Temple and Schur bounds for Fe₄ as a sulfide-bridged cubane

All 4 sites are Fe²⁺ (s = 2). H = Σ J Sᵢ·Sⱼ over 6 bonds (model values, cm⁻¹):
J = 150 on 1–3, 1–4, 2–3, 3–4
J = 120 on 1–2
J = 50 on 2–4
Bound E(S), the lowest energy of total spin S, and find the ground state's spin.

Bounds are rounded outwards (lower ones down, upper ones up), and the squared elements w and the terms of Schur's sum are rounded up. Errors and differences come from the printed numbers.

With S(…) summing spins, H is H₀ = 50 S₂·S₄ + 120 S₁·S(2,4) + 150 S(1,2,4)·S₃ plus V = 30 S₁·S₄. If S(2,4) and S(1,2,4) have spins a and b, H₀ has Kambe's levels ε = −35 a(a+1) − 15 b(b+1) + 75 S(S+1) − 1110. Also 30 S₁·S₄ ≥ −30×2×(2 + 1) = −180.

By Weyl, a sector's nth level is at least its nth ε − 180; ρ is this bound for n = 2. Its first Kambe state has ⟨H⟩ = η ≥ E, where each bond of V adds J × projection factors × the dot product of the groups it joins. V's squared elements w to other states follow from 6j symbols, and only nonzero ones are listed. Temple gives E ≥ η − Σw/(ρ − η) if η < ρ. The Schur complement gives E ≥ L if L < ρ and Σ w/(ε − 180 − L) ≤ η − L.

S = 0, 5 multiplets: (a, b) = (4, 2) at ε = −1900, (3, 2) at −1620, (2, 2) at −1410, (1, 2) at −1270, …
  η = −1900 + 30×(1/2)×(−10) = −2050, and ρ = −1800.
  To (3, 2) at −1620: w = 30²×9/7 < 1158
  Temple: E ≥ −2050 − 1158/250 ≥ −2054.64.
  Schur: L = −2054.55 works, as 1158/254.55 ≤ 4.55 ≤ 4.55.

S = 1, 12 multiplets: (a, b) = (4, 3) at ε = −1840, (4, 2) at −1750, (3, 3) at −1560, (3, 2) at −1470, …
  η = −1840 + 30×(1/2)×(−7) = −1945, and ρ = −1930.
  To (3, 3) at −1560: w = 30²×75/28 < 2411
  Temple: E ≥ −1945 − 2411/15 ≥ −2105.74, worse than Weyl's −2020.
  Schur: L = −1956.16 works, as 2411/216.16 ≤ 11.154 ≤ 11.16.

Diagonalization certifies −2053.4322 ≤ E(0) ≤ −2053.4321. Errors from that upper end, relative to η − E ≈ −2050 + 2053.4321 = 3.4321, with Schur and Ritz keeping the lowest Kambe states exactly:
  Weyl: ≥ −2080 (774%)
  Temple: ≥ −2054.64 (35%)
  1 state: ≥ −2054.55 (33%), ≤ −2050 (100%)
  2 states: ≥ −2053.450 (0.52%), ≤ −2053.369 (1.8%)
  3 states: ≥ −2053.4324 (<0.01%), ≤ −2053.4311 (0.029%)
Second-order perturbation theory, −2050 − 1158/280 ≈ −2054.14, is too low by 21% of η − E.

For other spins Weyl gives E(2) ≥ −1840 from (4, 4), E(3) ≥ −1540 from (4, 5), E(4) ≥ −1120 from (4, 6), and no less for the rest. So S = 0 is lowest, by between −1956.16 + 2053.4321 = 97.2721 and −1945 + 2053.4322 = 108.4322 cm⁻¹.